Raising a 2-RDM bound without knowing the answer: 9 electrons in 8 orbitals of the radical [CH]=BS

The radical CH₂BS (SMILES [CH]=BS). It lies in the xy plane. Bond lengths in Å: C–B 1.34. We keep 9 electrons in 8 localized ROHF/cc-pVDZ orbitals of the doublet, and freeze the other 20. Filled in the mean field: 1 = σ(C–B), 2 = sp(S), 3 = pz(S), 4 = π(C–B). Half filled: 5 = πz(C–B). Empty: 6 = π*(C–B), 7 = πz*(C–B), 8 = σ*(C–B).

H = Σ h_pq E_pq + ½ Σ (pq|rs)(E_pq E_rs − δ_qr E_ps), where E_pq = a_p†a_q + b_p†b_q, and a and b annihilate up and down electrons. Our bounds are for this finite model, defined by these rounded integrals, with h_pq = h_qp, (pq|rs) = (qp|rs) = (rs|pq) and all others zero. Repulsion integrals under 8 were replaced by their mean field. All energies are in millihartree.
h11 = −3723, h22 = −2911, h33 = −2706, h44 = −2881, h55 = −2874, h66 = −2669, h77 = −2646, h88 = −2415, h12 = 4, h18 = −133, h24 = 27, h26 = −12, h28 = −6, h35 = −78, h37 = 55, h46 = −26, h57 = 3
(11|11) = 694, (11|22) = 183, (11|33) = 221, (11|44) = 495, (11|55) = 502, (11|66) = 475, (11|77) = 453, (11|88) = 636, (22|22) = 575, (22|33) = 424, (22|44) = 178, (22|55) = 176, (22|66) = 212, (22|77) = 235, (22|88) = 195, (33|33) = 438, (33|44) = 209, (33|55) = 205, (33|66) = 245, (33|77) = 277, (33|88) = 235, (44|44) = 440, (44|55) = 411, (44|66) = 426, (44|77) = 376, (44|88) = 477, (55|55) = 468, (55|66) = 396, (55|77) = 395, (55|88) = 481, (66|66) = 454, (66|77) = 406, (66|88) = 483, (77|77) = 437, (77|88) = 464, (88|88) = 627
(14|14) = 76, (15|15) = 76, (16|16) = 26, (17|17) = 24, (18|18) = 122, (23|23) = 61, (26|26) = 8, (27|27) = 10, (35|35) = 15, (37|37) = 32, (45|45) = 19, (46|46) = 115, (47|47) = 10, (48|48) = 30, (56|56) = 11, (57|57) = 92, (58|58) = 29, (67|67) = 17, (68|68) = 44, (78|78) = 43
(11|12) = 8, (11|18) = 68, (11|26) = 19, (11|28) = 11, (11|35) = 49, (11|37) = −46, (11|46) = 41, (11|57) = 42, (22|18) = −18, (22|26) = −38, (22|28) = −17, (22|35) = −47, (22|37) = 58, (22|46) = −38, (22|57) = −45, (33|18) = −25, (33|26) = −13, (33|28) = −11, (33|35) = −36, (33|37) = 37, (33|46) = −46, (33|57) = −52, (44|18) = 44, (44|26) = 17, (44|28) = 8, (44|35) = 34, (44|37) = −33, (44|46) = 48, (44|57) = 44, (55|18) = 69, (55|26) = 14, (55|28) = 8, (55|35) = 38, (55|37) = −28, (55|46) = 66, (55|57) = 77, (66|18) = 17, (66|26) = 17, (66|35) = 31, (66|37) = −39, (66|46) = 9, (66|57) = 18, (77|26) = 12, (77|35) = 31, (77|37) = −45, (77|46) = −14, (77|57) = −10, (88|18) = 60, (88|26) = 19, (88|28) = 9, (88|35) = 46, (88|37) = −48, (88|46) = 29, (88|57) = 35
(13|15) = 12, (13|78) = 10, (14|68) = 52, (15|58) = 14, (15|78) = 49, (16|48) = 27, (17|58) = 24, (17|78) = −10, (18|37) = 15, (18|46) = 89, (18|57) = 80, (23|25) = −15, (23|27) = 23, (24|46) = 9, (26|37) = −8, (35|37) = −19, (37|46) = 14, (37|57) = 13, (45|67) = 14, (46|57) = 82, (47|56) = 10

We want a good lower bound on the energy E of the lowest doublet, and will compare with a trial state only at the end. The variational 2-RDM (two-electron reduced density matrix) lower bound, or bootstrap, is a semidefinite program. Its unknowns are the one- and two-body moments (expectation values), and it minimizes ⟨H⟩ under conditions that the true state meets. The moments that it finds, the minimizer, need not be those of any state. They can be taken real, and averaged over spin rotations and the changes of orbitals' signs that leave H unchanged. For an open shell, averaging over rotations makes the program smaller but the bound weaker. We start with the sum rules ⟨N⟩ = 9, ⟨E_pq N⟩ = 9⟨E_pq⟩ and ⟨S²⟩ = ¾, and with ⟨O†O⟩ ≥ 0 for every O that removes two electrons (the P condition), adds two (Q) or moves one (G). At each step we try further conditions, going on to larger ones, up to a limit, if none gains much. We shortlist them by their results, and from that list keep the cheapest that gains at least half as much as the best.

For orbital 1, say, n1 = E11, m1 = 2 − n1, q1 = n1 − 1, S1 is its spin, and z1, s1 and d1 project on zero, single and double occupation. Numbers are computed in floating point unless they are called proved. Proved bounds are rounded outwards. Unproved energies and gains can be off by 1 in their last digit, as we round them so that they add up. Working uses the printed numbers, an expectation value given without working uses the unrounded moments, and a 0 may be a small number rounded.

Step 1. P, Q and G give −16188.575. We show a few of the moments, rounded, in units of 10⁻⁴.
moment | meaning | minimizer
m4 | holes in π(C–B) | 1330
n6 | electrons in π*(C–B) | 657
q5 | excess electrons in πz(C–B) | 589
m4n6 | holes in π(C–B) times electrons in π*(C–B) | 1124
m4q5 | holes in π(C–B) times excess electrons in πz(C–B) | 605
n6n7 | electrons in π*(C–B) times electrons in πz*(C–B) | 274
S4·S6 | spin correlation of π(C–B) and π*(C–B) | −140
S5·S6 | spin correlation of πz(C–B) and π*(C–B) | 118
S4·S5 | spin correlation of π(C–B) and πz(C–B) | 101
E64² | a pair from π(C–B) to π*(C–B) | −2761
E64E75 | electrons from π(C–B) to π*(C–B) and from πz(C–B) to πz*(C–B) | −2009
E81E64 | electrons from σ(C–B) to σ*(C–B) and from π(C–B) to π*(C–B) | −1119

Erdahl's T1 condition is ⟨O†O + OO†⟩ ≥ 0 for any sum O of products of three annihilators. The three-body terms cancel. T2 is like T1, but for products of a creator followed by two annihilators. The negative eigenvalues of the whole T1 matrix, over spin orbitals, add up to −3352 in those units, with most weight on products of the orbitals 367 (9%), 456 (9%), 357 (8%) and 147 (7%). Those of T2 add up to −9735, led by 7†47 (3%), 3†14 (3%), 7†67 (3%) and 4†37 (3%).

To find the numbered tests, we scan thousands of simple inequalities at the minimizer, and pick a few that it breaks, favouring short ones with a large estimated gain.

(1) An odd number of electrons in σ(C–B), π(C–B) and π*(C–B) leaves a net spin. With Y = m1 + m4 − n6 − 1 and T = S1 + S4 + S6, Y + 2Tz is odd, so its square is at least 1, and averaging over rotations gives 3Y² + 4T² ≥ 3.
⟨Y²⟩ = ⟨1 − m1 − m4 + 3 n6 + 2 z1 + 2 z4 + 2 d6 + 2 m1m4 − 2 m1n6 − 2 m4n6⟩ = 10000 − 160 − 1330 + 3(657) + 2(72) + 2(245) + 2(218) + 2(72) − 2(147) − 2(1124) = 9153
⟨T²⟩ = ⟨¾ s1 + ¾ s4 + ¾ s6 + 2 S1·S4 + 2 S1·S6 + 2 S4·S6⟩ = ¾(17) + ¾(840) + ¾(220) + 2(−45) + 2(11) + 2(−140) ≈ 460
⟨3Y² + 4T² − 3⟩ = 3(9153) + 4(460) − 30000 = −701, which is impossible.

(2) The spin of σ(C–B) can't pair fully with π(C–B) and σ*(C–B) at once. They have spin j ≤ 1, and its product with a spin ½ is at least −(j + 1)/2. So S1·(S4 + S8) ≥ −s1.
⟨s1 + S1·S4 + S1·S8⟩ = 17 + (−45) + (−20) = −48, which is impossible.

T2′ extends T2 by letting each of its two squares add its own single annihilators, on any of the same orbitals, to O. Three sets in braces give the orbitals for each of O's three factors. Doublet or quartet limits O to that spin. We can ask that a few orbitals have a positive reduced density matrix, with only the electron numbers and spins that the other orbitals can complete. Its higher moments are new unknowns, shared with any other condition on those orbitals.
A condition's cost is its number of Lagrange multipliers: one for an equation or inequality, and r(r + 1)/2 for each spin block with r rows, which makes 6304 for P, Q and G. Its least eigenvalue is that of its matrix at the current minimizer, in the moments' units, with a row for each distinct product of operators. Its gain is the rise in the bound when we add it and solve again. A density matrix has a row for each allowed state. Higher moments are chosen to make the least eigenvalue as large as possible, even where kept conditions share them.
To search for good orbitals for a type of condition, we estimate the gains of many choices, solve with up to three of the most promising, and list the best. Other candidates may just take the orbitals of a numbered test. In all we solve with 12 conditions, and list 7.
condition | cost | least eigenvalue | gain
density matrix of {1,4,6} | 105 | −1.9 | 0.451
density matrix of {1,4,8} | 105 | −1.6 | 0.898
doublet T2 on {6,7}†{4,5}{6,7} | 136 | −71 | 0.303
(2) for every choice of orbitals | 168 | – | 0.567
quartet T2 on {1,6,8}†{1,6,8}{4,6,8} | 171 | −33 | 1.184
T2′ on {1,8}†{1,8}{4,6,8} | 520 | −31 | 1.290
doublet T1 on {1,5}{1,4,5}{4,5,6,7,8} | 528 | −128 | 1.556
We keep the density matrix of {1,4,8}, and the bound rises to −16187.677.

Step 2. From here on we mostly pick moments that have changed a lot, or that a test below depends on.
moment | meaning | last minimizer | minimizer
s5 | πz(C–B) singly occupied | 9218 | 9288
m3n7 | holes in pz(S) times electrons in πz*(C–B) | 246 | 252
n6n8 | electrons in π*(C–B) times electrons in σ*(C–B) | 121 | 64
S5·S6 | spin correlation of πz(C–B) and π*(C–B) | 118 | 84
E61² | a pair from σ(C–B) to π*(C–B) | −201 | −456

The negative eigenvalues of T1 add up to −2961, led by 367 (9%), 357 (8%), 456 (7%) and 147 (6%). Those of T2 add up to −8370, led by 7†47 (4%), 7†67 (3%), 7†57 (3%) and 4†36 (3%).

(3) X = q5 + n7 − m3, the electrons in pz(S), πz(C–B) and πz*(C–B) less 3, takes integer values, so X² ≥ X.
⟨X⟩ = ⟨q5 + n7 − m3⟩ = 595 + 259 − 151 = 703
⟨X²⟩ = ⟨1 + m3 + n7 + 2 z3 − s5 + 2 d7 − 2 m3q5 − 2 m3n7 + 2 q5n7⟩ = 10000 + 151 + 259 + 2(60) − 9288 + 2(86) − 2(60) − 2(252) + 2(−113) = 564
⟨½X(X − 1)⟩ = ½(564) − ½(703) = −69.5, which is impossible.

(4) An odd number of electrons in σ(C–B), π(C–B), π*(C–B) and σ*(C–B) leaves a net spin. With Y = m1 + m4 − n6 − n8 − 1 and T = S1 + S4 + S6 + S8, Y + 2Tz is odd, so 3Y² + 4T² ≥ 3.
⟨Y²⟩ = ⟨1 − m1 − m4 + 3 n6 + 3 n8 + 2 z1 + 2 z4 + 2 d6 + 2 d8 + 2 m1m4 − 2 m1n6 − 2 m1n8 − 2 m4n6 − 2 m4n8 + 2 n6n8⟩ = 10000 − 175 − 1279 + 3(629) + 3(134) + 2(59) + 2(221) + 2(206) + 2(38) + 2(106) − 2(157) − 2(224) − 2(1056) − 2(84) + 2(64) = 9181
⟨T²⟩ = ⟨¾ s1 + ¾ s4 + ¾ s6 + ¾ s8 + 2 S1·S4 + 2 S1·S6 + 2 S1·S8 + 2 S4·S6 + 2 S4·S8 + 2 S6·S8⟩ = ¾(57) + ¾(838) + ¾(217) + ¾(58) + 2(−27) + 2(1) + 2(−23) + 2(−148) + 2(1) + 2(−39) = 407.5
⟨3Y² + 4T² − 3⟩ = 3(9181) + 4(407.5) − 30000 = −827, which is impossible.

We solve with 14 conditions, and list 10.
condition | cost | least eigenvalue | gain
(3) alone | 1 | – | 0.150
density matrix of {4,6,8} | 105 | −0.75 | 0.332
density matrix of {3,5,7} | 105 | −3.1 | 0.656
density matrices of {1,3,8}, {4,6,8}, {5,6,7} and {5,7,8} | 420 | −4.5 | 0.746
density matrices of all pairs | 420 | −15 | 0.100
doublet T1 on {1,5}{1,4,5}{4,5,6,7,8} | 528 | −94 | 1.416
quartet T2 on {5,6,7,8}†{4,6,7,8}{5,6,7,8} | 820 | −56 | 1.644
density matrix of {1,4,6,8} | 944 | −0.60 | 1.767
T2′ on {4,5,6,7}†{4,5,7}{4,5,7} | 1068 | −63 | 1.458
doublet T1 on {1,4,8}{1,5,8}{4,5,6,7,8} | 1176 | −94 | 1.922
We keep doublet T1 on {1,5}{1,4,5}{4,5,6,7,8}, and the bound rises to −16186.261.

Step 3.
moment | meaning | last minimizer | minimizer
m3q5 | holes in pz(S) times excess electrons in πz(C–B) | 60 | 87
S1·S8 | spin correlation of σ(C–B) and σ*(C–B) | −23 | −31
S4·S5 | spin correlation of π(C–B) and πz(C–B) | 100 | 20
S5·S6 | spin correlation of πz(C–B) and π*(C–B) | 84 | 38
E81E64 | electrons from σ(C–B) to σ*(C–B) and from π(C–B) to π*(C–B) | −1123 | −1264

The negative eigenvalues of T2 add up to −6385, led by 4†37 (4%), 7†47 (4%), 7†67 (4%) and 1†37 (3%).

(5) X = q5 + n7 − m2 − m3, the electrons in sp(S), pz(S), πz(C–B) and πz*(C–B) less 5, takes integer values, so X² ≥ X.
⟨X⟩ = ⟨q5 + n7 − m2 − m3⟩ = 579 + 253 − 10 − 125 = 697
⟨X²⟩ = ⟨1 + m2 + m3 + n7 + 2 z2 + 2 z3 − s5 + 2 d7 + 2 m2m3 − 2 m2q5 − 2 m2n7 − 2 m3q5 − 2 m3n7 + 2 q5n7⟩ = 10000 + 10 + 125 + 253 + 2(1) + 2(50) − 9276 + 2(77) + 2(4) − 2(4) − 2(11) − 2(87) − 2(207) + 2(−137) = 484
⟨½X(X − 1)⟩ = ½(484) − ½(697) = −106.5, which is impossible.

(6) W = 3 S6·S8 + 2 S1·S8 vanishes unless σ*(C–B) has an unpaired electron. If only orbital 6 has one too, W ≥ −9/4, and if only 1 has, W ≥ −3/2. If both have, W is 5/4 in the quartet and −5/4 ± ½√7 in the doublets. So, rounding down, W ≥ −(21/8) s8.
⟨(21/8) s8 + 3 S6·S8 + 2 S1·S8⟩ = (21/8)(60) + 3(−44) + 2(−31) = −36.5, which is impossible.

We solve with 13 conditions, and list 9.
condition | cost | least eigenvalue | gain
(5) alone | 1 | – | 0.678
(6) alone | 1 | – | 0.037
doublet T2 on {4,6}†{3,7}{3,5,7} | 136 | −44 | 0.317
density matrices of {1,6,8}, {1,7,8}, {3,5,7} and {6,7,8} | 420 | −2.7 | 1.375
density matrices of all pairs | 420 | −7.0 | 0.251
density matrix of {2,3,5,7} | 944 | −0.68 | 1.035
density matrix of {4,5,6,7} | 944 | −2.3 | 3.354
quartet T2 on {5,7,8}†{3,5,6,7,8}{4,5,6,7,8} | 1035 | −49 | 1.171
T2′ on {1,4,8}†{1,4,6}{1,6,8} | 1446 | −16 | 0.694
The last addition has raised the gain of the density matrices of all pairs from 0.100 to 0.251. We keep the density matrix of {4,5,6,7}, and the bound rises to −16182.907.

Step 4.
moment | meaning | last minimizer | minimizer
m3 | holes in pz(S) | 125 | 81
m4 | holes in π(C–B) | 1286 | 739
n7 | electrons in πz*(C–B) | 253 | 215
q5 | excess electrons in πz(C–B) | 579 | 30
E64² | a pair from π(C–B) to π*(C–B) | −2514 | −2697

The negative eigenvalues of T1 add up to −722, led by 357 (10%), 358 (6%), 158 (6%) and 346 (6%). Those of T2 add up to −2726, led by 1†37 (4%), 7†18 (4%), 1†18 (3%) and 8†18 (3%).

(7) An odd number of electrons in pz(S), πz(C–B) and πz*(C–B) leaves a net spin. With Y = m3 − q5 − n7 and T = S3 + S5 + S7, Y + 2Tz is odd, so 3Y² + 4T² ≥ 3.
⟨Y²⟩ = ⟨1 + m3 + n7 + 2 z3 − s5 + 2 d7 − 2 m3q5 − 2 m3n7 + 2 q5n7⟩ = 10000 + 81 + 215 + 2(29) − 9698 + 2(33) − 2(50) − 2(121) + 2(−138) = 104
⟨T²⟩ = ⟨¾ s3 + ¾ s5 + ¾ s7 + 2 S3·S5 + 2 S3·S7 + 2 S5·S7⟩ = ¾(23) + ¾(9698) + ¾(148) + 2(0) + 2(−6) + 2(−10) ≈ 7370
⟨3Y² + 4T² − 3⟩ = 3(104) + 4(7370) − 30000 = −208, which is impossible.

Braces limit O to some orbitals.
We solve with 22 conditions, and list 12. From a long list like this one we also drop some at random, but never the best of all.
condition | cost | least eigenvalue | gain
(7) for every choice of orbitals | 56 | – | 0.062
density matrix of {1,7,8} | 105 | −0.77 | 0.154
density matrix of {3,5,7} | 105 | −0.89 | 0.310
density matrices of {1,6,8}, {1,7,8}, {3,5,7} and {6,7,8} | 420 | −0.89 | 0.485
density matrix of {1,4,6,8} | 944 | −0.33 | 1.081
doublet T2 on {1,7,8}†{1,3,5,7}{1,3,5,7} | 1176 | −26 | 0.429
doublet T1 on {1,5,6}{1,4,5,7,8}{1,5,6,7,8} | 1770 | −13 | 0.694
density matrices of {1,4,6,8} and {1,5,7,8} | 1888 | −0.73 | 1.713
T1 on {1,4,5,6,7,8} | 2695 | −15 | 1.200
T1 on {1,3,4,5,6,7,8} | 6958 | −37 | 1.788
doublet T2 on {1,3,5,7,8} | 7875 | −31 | 0.909
T2 on {1,3,5,7,8} | 9150 | −31 | 0.960
We keep the density matrix of {1,4,6,8}, and the bound rises to −16181.826.

Step 5.
moment | meaning | last minimizer | minimizer
q5 | excess electrons in πz(C–B) | 30 | 66
m1n7 | holes in σ(C–B) times electrons in πz*(C–B) | 127 | 113
m4q5 | holes in π(C–B) times excess electrons in πz(C–B) | 16 | 62
S3·S5 | spin correlation of pz(S) and πz(C–B) | 0 | 6
E71E85 | electrons from σ(C–B) to πz*(C–B) and from πz(C–B) to σ*(C–B) | −278 | −208

The negative eigenvalues of T1 add up to −576, led by 367 (10%), 158 (8%), 346 (7%) and 357 (6%).

(8) While pz(S) holds one electron, the other orbitals have spin 0 or 1, to make ½ in all. Then S3·S = ½(S² + S3² − (S − S3)²) is ¾ or −¼. So S3·S ≤ ¾ s3.
⟨S3·S⟩ = ⟨¾ s3 + S1·S3 + S2·S3 + S3·S4 + S3·S5 + S3·S6 + S3·S7 + S3·S8⟩ = ¾(23) + (−1) + 0 + 4 + 6 + 8 + (−7) + 9 ≈ 36
⟨¾ s3 − S3·S⟩ = ¾(23) − 36 = −18.75, which is impossible.

(9) This tests the amplitude for moving a pair from σ(C–B) to πz*(C–B) with the T2 operators u = E17a3, v = E13a7, w = E17a5 and x = E71a3, writing (u,v) for ⟨u†v + vu†⟩.
(u,u) = ⟨m3 − ½ m1m3 + ½ m1n7 − ½ m3n7 − 2 S1·S7⟩ = 8
(v,v) = ⟨m3 − ½ m1m3 + ½ m1n7 − ½ m3n7 − 2 S1·S3⟩ = 41
(w,w) = ⟨1 − ½ m1 − q5 − ½ n7 + ½ m1q5 + ½ m1n7 + ½ q5n7 − 2 S1·S7⟩ = 9718
(x,x) = ⟨2 − m1 − m3 − n7 + ½ m1m3 + ½ m1n7 + ½ m3n7 − 2 S1·S7⟩ = 19702
(u,v) = ⟨−½ m3 + ¼ m1m3 − ¼ m1n7 + ¼ m3n7 + S1·S3 + S1·S7 − S3·S7⟩ = 1
(u,w) = ⟨−E53 + ½ E53m1 + ½ E53n7⟩ = −330
(u,x) = ⟨E71²⟩ = −623
(v,w) = ⟨½ E53 − ½ E51E13 + ½ E73E57⟩ = 205
(v,x) = ⟨−½ E71²⟩ = 311
(w,x) = 0
For O = 20u − 2v + w + x, (O,O) = 400(8) + 4(41) + 9718 + 19702 − 80(1) + 40(−330) + 40(−623) − 4(205) − 4(311) + 2(0) = −7480, which is impossible.

We solve with 7 conditions, and list 6.
condition | cost | least eigenvalue | gain
(8) alone | 1 | – | 0.094
(9) alone | 1 | – | 0.042
density matrices of {1,3,8}, {1,7,8}, {3,5,7} and {3,5,8} | 420 | −0.96 | 0.575
density matrix of {1,6,7,8} | 944 | −0.22 | 0.560
density matrix of {1,3,5,7} | 944 | −0.44 | 0.602
doublet T1 | 14196 | −27 | 1.383
We keep doublet T1, and the bound rises to −16180.443.

We stop here, at our limit of five steps.

How much is still missing? The bound has risen by 8.132, while the sum of T2's negative eigenvalues, in units of 10⁻⁴, has gone from −9735 to −544. But that sum can't see what T2 itself misses, so a small one doesn't mean a small gap. To know, we need an upper bound.
A configuration lists the number of electrons in each orbital. The upper bound comes from a trial state, here the lowest doublet eigenvector, at −16177.604. Its main configurations, with their weights rounded down, are 22221000 95.6%, 22201200 1.7%, 22210110 1.1%, 12211101 0.51%, 12220011 0.21%, 02221002 0.17%. So the gap was 10.971 and is now 2.839, with 74% of it closed.

These five additions cost 16717. Leaving out each addition in turn would lose 0.000, 0.000, 0.750, 0.631 and 1.383. So doublet T1 on {1,5}{1,4,5}{4,5,6,7,8}, for one, could now be dropped. For comparison, P, Q and G would leave 5.069 with all of T1 at a cost of 15792, or 0.530 with all of T2′ at a cost of 164856.

For the member of the multiplet with Sz = S, which S₊ annihilates, instead of the average over rotations, P, Q and G alone would cost 18200 and leave an energy gap of 4.594.

For the conditions that we kept, the Lagrange multipliers write H as a constant plus terms with nonnegative expectation values (a sum-of-squares certificate, too long to print). Rounding them and the trial state, checking in exact arithmetic and rounding the result outwards proves −16180.444 ≤ E ≤ −16177.604.
Evaluating the certificate in the trial state shows where the remaining gap is, rounded so as to add up: 0.097 in Q, 1.052 in G, 0.003 in the density matrix of {1,4,8}, 0.432 in the density matrix of {4,5,6,7}, 0.406 in the density matrix of {1,4,6,8} and 0.849 in doublet T1. The other conditions have under 0.001 each.